Sturm sequences for 16 bosons that pair into molecules

Atoms a and molecules b are bosons with a†a + 2b†b = 16, and H = Ub†²b² + δb†b + g(b†a² + h.c.). Enclose the two lowest levels E₀ and E₁ for
  (a) U = 1, δ = −6, g = 2
  (b) U = 1, δ = 8, g = 1
  (c) U = 3, δ = 1, g = 2
  (d) U = 2, δ = −6, g = 1

Bounds are rounded outwards (lower ones down, upper ones up), and square roots are rounded up. Percentages come from the rounded numbers as printed, and are rounded up.

(a) In the states with k molecules, for k = 0 to 8, H is tridiagonal, and the squared element from k to k + 1 is cₖ = g²(k + 1)(16 − 2k)(15 − 2k). The diagonal is d = (0, −6, −10, −12, −12, −10, −6, 0, 8), and c = (960, 1456, 1584, 1440, 1120, 720, 336, 64). With √c ≤ (31, 38.2, 39.8, 38, 33.5, 26.9, 18.4, 8), Gershgorin gives E₀ ≥ −89.8. Gaussian elimination writes H − E as a sum of squares, weighted by the pivots q₀ = d₀ − E and qₖ₊₁ = dₖ₊₁ − E − cₖ/qₖ. By Sylvester's law of inertia, as many are negative as there are levels below E. They are exact fractions, shown rounded:
E | pivots (rounded) | levels below E
−78.5 | 78.50, 60.27, 44.34, 30.78, 19.71, 11.69, 10.88, 47.63, 85.16 | 0
−78.4 | 78.40, 60.16, 44.20, 30.56, 19.28, 10.31, 2.53, −54.19, 87.58 | 1
−54.6 | 54.60, 31.02, −2.34, 719.20, 40.60, 17.01, 6.28, 1.08, 3.16 | 1
−54.5 | 54.50, 30.89, −2.64, 642.01, 40.26, 16.68, 5.33, −8.52, 70.01 | 2
So −78.5 < E₀ < −78.4 and −54.6 < E₁ < −54.5. E₁ − E₀ is 23.9 to within 0.5%.

(b) The diagonal is d = (0, 8, 18, 30, 44, 60, 78, 98, 120), and c = (240, 364, 396, 360, 280, 180, 84, 16). With √c ≤ (15.5, 19.1, 19.9, 19, 16.8, 13.5, 9.2, 4), Gershgorin gives E₀ ≥ −26.6.
E | pivots (rounded) | levels below E
−18.5 | 18.50, 13.53, 9.59, 7.21, 12.58, 56.23, 93.30, 115.60, 138.36 | 0
−18.4 | 18.40, 13.36, 9.15, 5.11, −8.06, 113.12, 94.81, 115.51, 138.26 | 1
−0.3 | 0.30, −791.70, 18.76, 9.19, 5.13, 5.73, 46.90, 96.51, 120.13 | 1
−0.2 | 0.20, −1191.80, 18.51, 8.80, 3.29, −24.78, 85.46, 97.22, 120.04 | 2
So −18.5 < E₀ < −18.4 and −0.3 < E₁ < −0.2. E₁ − E₀ is 18.2 to within 0.6%.

(c) The diagonal is d = (0, 1, 8, 21, 40, 65, 96, 133, 176), and c = (960, 1456, 1584, 1440, 1120, 720, 336, 64). With √c ≤ (31, 38.2, 39.8, 38, 33.5, 26.9, 18.4, 8), Gershgorin gives E₀ ≥ −70.
E | pivots (rounded) | levels below E
−56 | 56.00, 39.86, 27.47, 19.34, 21.53, 68.97, 141.56, 186.63, 231.66 | 0
−55 | 55.00, 38.55, 25.23, 13.21, −14.02, 199.89, 147.40, 185.72, 230.66 | 1
−23 | 23.00, −17.74, 113.08, 29.99, 14.99, 13.27, 64.74, 150.81, 198.58 | 1
−22 | 22.00, −20.64, 100.56, 27.25, 9.15, −35.39, 138.34, 152.57, 197.58 | 2
So −56 < E₀ < −55 and −23 < E₁ < −22. E₁ − E₀ is 33 to within 3.1%.

(d) The diagonal is d = (0, −6, −8, −6, 0, 10, 24, 42, 64), and c = (240, 364, 396, 360, 280, 180, 84, 16). With √c ≤ (15.5, 19.1, 19.9, 19, 16.8, 13.5, 9.2, 4), Gershgorin gives E₀ ≥ −47.
E | pivots (rounded) | levels below E
−39.2 | 39.20, 27.08, 17.76, 10.90, 6.17, 3.82, 16.05, 75.96, 102.99 | 0
−39.1 | 39.10, 26.96, 17.60, 10.60, 5.14, −5.42, 96.30, 80.23, 102.90 | 1
−23.1 | 23.10, 6.71, −39.14, 27.22, 9.87, 4.74, 9.12, 55.89, 86.81 | 1
−23 | 23.00, 6.57, −40.44, 26.79, 9.56, 3.72, −1.39, 125.57, 86.87 | 2
So −39.2 < E₀ < −39.1 and −23.1 < E₁ < −23. E₁ − E₀ is 16.1 to within 0.7%.